28 free fermions in a polyomino of 16 squares

· A B · · ·
· C D E F ·
· G H I J ·
K L M N O P

A to P are unit squares. Spinless fermions fill the lowest 28 levels λₙ of the continuum −∇² in their union, which has hard walls. Bound each level and the total energy. How sharp is Yang's inequality?

Bounds are rounded outwards (lower ones down, upper ones up). Gaps and percentages come from the printed bounds.

With area 16, the Li–Yau bound on the sum is 2π×28²/16 ≥ 307.8. Cutting the region into rectangles, and freeing each side that isn't entirely wall, lowers every level. A rectangle's levels are π² times the sum of (half-waves/length)² along x and y:

piece | size | hard on | levels/π²
ABCDGH | 2×3 | left, top | (1/4)² + (1/6)² = 13/144; (1/4)² + (1/2)² = 5/16; (3/4)² + (1/6)² = 85/144; (1/4)² + (5/6)² = 109/144; (3/4)² + (1/2)² = 13/16; (3/4)² + (5/6)² = 181/144; (1/4)² + (7/6)² = 205/144; (5/4)² + (1/6)² = 229/144; (5/4)² + (1/2)² = 29/16; (3/4)² + (7/6)² = 277/144; (5/4)² + (5/6)² = 325/144; too high: (1/4)² + (3/2)² = 37/16
EFIJ | 2×2 | right, top | (1/4)² + (1/4)² = 1/8; (1/4)² + (3/4)² = 5/8; (3/4)² + (1/4)² = 5/8; (3/4)² + (3/4)² = 9/8; (1/4)² + (5/4)² = 13/8; (5/4)² + (1/4)² = 13/8; (3/4)² + (5/4)² = 17/8; (5/4)² + (3/4)² = 17/8; too high: (1/4)² + (7/4)² = 25/8
KLMNOP | 6×1 | left, right, bottom | (1/6)² + (1/2)² = 5/18; (1/3)² + (1/2)² = 13/36; (1/2)² + (1/2)² = 1/2; (2/3)² + (1/2)² = 25/36; (5/6)² + (1/2)² = 17/18; 1 + (1/2)² = 5/4; (7/6)² + (1/2)² = 29/18; (4/3)² + (1/2)² = 73/36; (1/6)² + (3/2)² = 41/18; too high: (1/3)² + (3/2)² = 85/36

Hard partitions raise every level:

piece | size | levels/π²
AB | 2×1 | (1/2)² + 1 = 5/4; 1 + 1 = 2; too high: (3/2)² + 1 = 13/4
CDEFGHIJLMNO | 4×3 | (1/4)² + (1/3)² = 25/144; (1/2)² + (1/3)² = 13/36; (1/4)² + (2/3)² = 73/144; (3/4)² + (1/3)² = 97/144; (1/2)² + (2/3)² = 25/36; (3/4)² + (2/3)² = 145/144; (1/4)² + 1 = 17/16; 1 + (1/3)² = 10/9; (1/2)² + 1 = 5/4; 1 + (2/3)² = 13/9; (3/4)² + 1 = 25/16; (5/4)² + (1/3)² = 241/144; (1/4)² + (4/3)² = 265/144; 1 + 1 = 2; (5/4)² + (2/3)² = 289/144; (1/2)² + (4/3)² = 73/36; (3/4)² + (4/3)² = 337/144; (3/2)² + (1/3)² = 85/36; (5/4)² + 1 = 41/16; (3/2)² + (2/3)² = 97/36; 1 + (4/3)² = 25/9; (1/4)² + (5/3)² = 409/144; (1/2)² + (5/3)² = 109/36; (7/4)² + (1/3)² = 457/144; too high: (3/2)² + 1 = 13/4
K, P | 1×1 | 1 + 1 = 2; too high: 1 + 2² = 5

Crouzeix–Raviart levels μₙ on triangles of diameter at most h give 1/λₙ ≤ 1/μₙ + (0.1893h)² (Liu). This proves λ₃₀ ≥ 29.8, which lets the Lehmann–Goerisch method turn 29 piecewise polynomial Ritz functions into lower bounds. Level by level, there are four lower bounds and two upper ones:

n | ≥ cut | ≥ enclosing 6×4 box | ≥ Liu | ≥ Lehmann | ≤ Ritz | ≤ partitioned
1 | 0.89 | 0.89 | 1.56 | 1.56526 | 1.56527 | 1.72
2 | 1.23 | 1.71 | 3.20 | 3.20813 | 3.20814 | 3.57
3 | 2.74 | 2.74 | 4.14 | 4.15506 | 4.15507 | 5.01
4 | 3.08 | 3.08 | 5.62 | 5.64725 | 5.64726 | 6.65
5 | 3.56 | 3.56 | 6.37 | 6.40507 | 6.40508 | 6.86
6 | 4.93 | 4.93 | 7.42 | 7.45275 | 7.45276 | 9.94
7 | 5.82 | 5.00 | 8.80 | 8.85720 | 8.85722 | 10.49
8 | 6.16 | 5.82 | 10.03 | 10.10116 | 10.10118 | 10.97
9 | 6.16 | 6.64 | 10.57 | 10.62692 | 10.62694 | 12.34
10 | 6.85 | 6.85 | 11.46 | 11.53312 | 11.53314 | 12.34
11 | 7.47 | 7.47 | 12.17 | 12.23879 | 12.23881 | 14.26
12 | 8.01 | 8.01 | 12.90 | 12.98308 | 12.98311 | 15.43
13 | 9.32 | 9.32 | 13.90 | 13.98484 | 13.98486 | 16.52
14 | 11.10 | 9.93 | 15.46 | 15.55676 | 15.55679 | 18.17
15 | 12.33 | 10.14 | 16.06 | 16.16713 | 16.16715 | 19.74
16 | 12.40 | 10.48 | 16.68 | 16.81437 | 16.81440 | 19.74
17 | 14.05 | 10.96 | 17.24 | 17.37066 | 17.37069 | 19.74
18 | 15.69 | 12.33 | 18.98 | 19.14501 | 19.14504 | 19.74
19 | 15.90 | 12.33 | 19.38 | 19.54924 | 19.54929 | 19.81
20 | 16.03 | 12.40 | 19.60 | 19.73920 | 19.73921 | 20.02
21 | 16.03 | 14.05 | 21.75 | 21.96648 | 21.96659 | 23.10
22 | 17.88 | 14.25 | 22.45 | 22.70851 | 22.70862 | 23.31
23 | 18.98 | 15.42 | 23.23 | 23.45957 | 23.45981 | 25.30
24 | 20.01 | 15.69 | 23.89 | 24.17218 | 24.17234 | 26.60
25 | 20.97 | 15.90 | 24.69 | 24.93846 | 24.93881 | 27.42
26 | 20.97 | 16.51 | 25.69 | 25.94636 | 25.94697 | 28.04
27 | 22.27 | 16.72 | 26.52 | 26.81328 | 26.81418 | 29.89
28 | 22.48 | 17.88 | 28.01 | 28.38169 | 28.38301 | 31.33

Below, bracketing sums the cut and partitioned columns, and the finer Liu row and the last row sum theirs. The other rows are separate runs. Rows with a polynomial degree use Lehmann–Goerisch and Ritz, on meshes that are plain or graded towards the re-entrant corners. Liu's totals are compared with the last upper bound.

method | size | total ≥ | total ≤ | gap/upper | time
bracketing | 3 and 4 pieces | 323 | 479 | 33% | –
Liu, h = 0.35 | 728 edges | 382.4 | – | 11% | 0.1 s
Liu, h = 0.088 | 12128 edges | 427.7 | – | 0.88% | 3.4 s
degree 2 | 217 functions | no bound, as Ritz value 29 is 30.95 | 447.6 | – | 20 ms
degree 3 | 517 functions | 423.3 | 432.4 | 2.1% | 80 ms
degree 3, graded | 823 functions | 426.5 | 432.1 | 1.3% | 0.1 s
degree 5, graded | 3241 functions | 431.4875 | 431.4918 | 0.0010% | 0.4 s

In the plane, Yang's second inequality limits each level to three times the mean of those before it. For n = 2 to 28, the Ritz values make that at most 4.70, 7.17, 8.93, 11.0, 12.6, 14.3, 16.0, 17.8, 19.4, 20.9, 22.4, 23.7, 25.1, 26.7, 28.1, 29.5, 30.9, 32.4, 33.7, 35.0, 36.5, 37.9, 39.3, 40.7, 42.1, 43.5, 44.8. It comes closest at n = 2, where Lehmann's bound is 68% of the limit.